Is there a gap in a qubit chain with the moves 001 ↔ 100 and 011 ↔ 110?

Each site of an infinite chain has the states |0⟩, |1⟩, and H = Σhᵢ, where hᵢ acts on 3 consecutive sites as P₁ + P₂ + 2P₃, with orthogonal projectors on
P₁: |001⟩ − |100⟩
P₂: 2|011⟩ + |110⟩
P₃: the span of |010⟩, |101⟩, |111⟩
Bound Δ, the infimum of the positive spectrum over all finite defects and domain walls between zero-energy states.

All bounds are rounded outwards (lower ones down, upper ones up). The percentage width comes from the printed bounds, as does the percentage after “at least”, which is rounded down.

The moves conserve the count N(1). Up to period 3, the repeating pattern on which no term acts is 0.

Upper bounds. H maps a finite defect in such patterns only to other shapes and positions of it, and any positive level among these is at least Δ (z is the Bloch phase per step, tried at ±1). A search of hundreds of defects for low levels gave these examples:
- …000 1 000… only hops, in steps of 2. On it 2H = 6 − z − z⁻¹. At z = 1 this is 2.
- …000 11 000… reaches more than 1000 shapes. Keeping 3, 10, 40, 200, 1000 of them, always adding the narrowest neighbour (widths up to 6, 20, 80, 400, 2000), and minimizing ⟨H²⟩/⟨H⟩, which ignores zero modes, gives Δ ≤ 0.9937, 0.9917, 0.9917, 0.9917, 0.9917, the last at z = −1.

On 4 sites, h₁+h₂ splits the strings on which it acts into connected classes:
0001 0100 (and 1 more with this spectrum): [[1,−1], [−1,5]]/2, characteristic polynomial x² − 3x + 1, eigenvalues (3 − √5)/2, (3 + √5)/2
0011 0110 1001 1100: [[13,4,−5,0], [4,10,0,4], [−5,0,10,−5], [0,4,−5,7]]/10, characteristic polynomial (x − 1)²(100x² − 200x + 9), eigenvalues (10 − √91)/10, 1 (×2), (10 + √91)/10
0101 (and 2 more with this spectrum): 4
0111 1101 (and 1 more with this spectrum): [[14,2], [2,11]]/5, eigenvalues 2, 3

On 5 sites, h₁+h₂+h₃ has these classes:
00001 00100 10000: [[1,−1,0], [−1,6,−1], [0,−1,1]]/2, characteristic polynomial (2x − 1)(2x² − 7x + 2), eigenvalues (7 − √33)/4, 1/2, (7 + √33)/4
00010 01000: [[5,−1], [−1,5]]/2, eigenvalues 2, 3
00011 00110 01001 01100 10010 11000: [[13,4,−5,0,0,0], [4,15,0,4,−5,0], [−5,0,30,−5,0,0], [0,4,−5,15,0,4], [0,−5,0,0,30,−5], [0,0,0,4,−5,7]]/10, characteristic polynomial (2x − 3)(200x⁵ − 1900x⁴ + 6486x³ − 9559x² + 5807x − 1112), eigenvalues 0.350, 0.846, 3/2, 1.75, …
00101 10001 10100: [[9,−1,0], [−1,2,−1], [0,−1,9]]/2, characteristic polynomial (2x − 9)(2x² − 11x + 8), eigenvalues (11 − √57)/4, 9/2, (11 + √57)/4
00111 01101 10011 10110 11001 11100: [[33,4,−5,0,0,0], [4,30,0,0,4,0], [−5,0,18,4,−5,0], [0,0,4,30,0,4], [0,4,−5,0,12,−5], [0,0,0,4,−5,27]]/10, eigenvalues 0.696, 1.82, 2.51, 2.86, …
01010 (and 2 more with this spectrum): 6
01011 01110 11010 (and 1 more with this spectrum): [[24,2,0], [2,15,2], [0,2,21]]/5, characteristic polynomial 25x³ − 300x² + 1171x − 1476, eigenvalues 2.81, 4.30, 4.90
10111 11101: [[24,2], [2,21]]/5, eigenvalues 4, 5

A short certificate, checked exactly, is M = 0.23{h₁,h₂} + 0.3{h₂,h₃} + 0.47{h₃,h₄} + 0.65{h₁,h₃} + 0.35{h₂,h₄} + {h₁,h₄} + ΣᵢΣ_P aᵢ(P) g(P) Pᵢ ≥ 0, where h = Σg(P) P:
projector | g | a₁, a₂, a₃, a₄ | g − Σa
P₁ | 1 | 0.25, 0.45, −0.55, 0.24 | 0.61
P₂ | 1 | 0.15, −0.5, 0.4, 0.34 | 0.61
P₃ | 2 | 0, 0.5, 1.05, −0.16 | 0.61
The anticommutators have total weight 1 at each distance up to 3, as in H², and farther terms commute and have products ≥ 0. So the translates of M add up to at most H² − 0.61H, and Δ ≥ 0.61.

Lower bounds. Let εₘ be the least nonzero level of m consecutive terms with open ends. Terms more than 2 apart commute, so their products are ≥ 0, and ‖h‖ ≤ 2. Squaring the block and adding its translates, as Knabe did, then gives Δ ≥ (mεₘ − 2² × 2)/(m − 2), which no length below makes positive. More flexibly, a semidefinite program makes Σᵢⱼhᵢhⱼ/(m − |i − j|) − γΣhᵢ/m + Y⊗1 − 1⊗Y ≥ 0 on the block, where Y acts on the excited states of m − 1 terms, within each class of strings that they connect. Over all translates Y cancels and only distant products are missing, so H² ≥ γH and Δ ≥ γ.
m | largest matrix | εₘ ≥ | in the class of | unknowns in Y | γ | seconds
3 | 6 | 0.3138 | 00001 | 25 | fails (≈ −0.34) | 0.02
4 | 9 | 0.3786 | 000011 | 75 | 0.771 | 0.05
5 | 18 | 0.3819 | 0000001 | 231 | 0.922 | 0.09
6 | 36 | 0.3999 | 00000001 | 763 | 0.978 | 0.2
7 | 60 | 0.3963 | 000000001 | 2577 | 0.9885 | 3
8 | 100 | 0.3999 | 0000000001 | – | not run | 0.05
9 | 200 | 0.3992 | 00000000001 | – | not run | 0.1

What mattered at m = 6. Each version of that inequality is limited by a worst block state (uncertified), whose products at distance 0, 1, … add up to about the best γ, in units of its energy. With Y = 0 it has 37, 11, 2, 2, 11, 37% of its energy on successive terms (averaged over degenerate states), whereas Y forces equal shares.
version | % of its energy in the leading parts of h | products by distance | γ
Y = 0 | P₁: 78, P₃: 22 | 1.224, −0.783, −0.252, ≈0, ≈0, ≈0 | 0.188
no products beyond distance 2 | P₁: 42, P₃: 40, P₂: 18 | 1.3988, −0.6306, −0.6910 | 0.0771
full | P₁: 62, P₂: 19, P₃: 19 | 1.191, −0.252, −0.601, 0.519, 0.109, 0.013 | 0.978

So 0.9885 ≤ Δ ≤ 0.9917, a width of 0.32% of the upper bound. The level ε₉ ≤ 0.3993, with 38, 10, 1, 1, ≈0, 1, 1, 10, 38% of its energy on successive terms, lies at least 59% below Δ: the ends put it inside the bulk gap.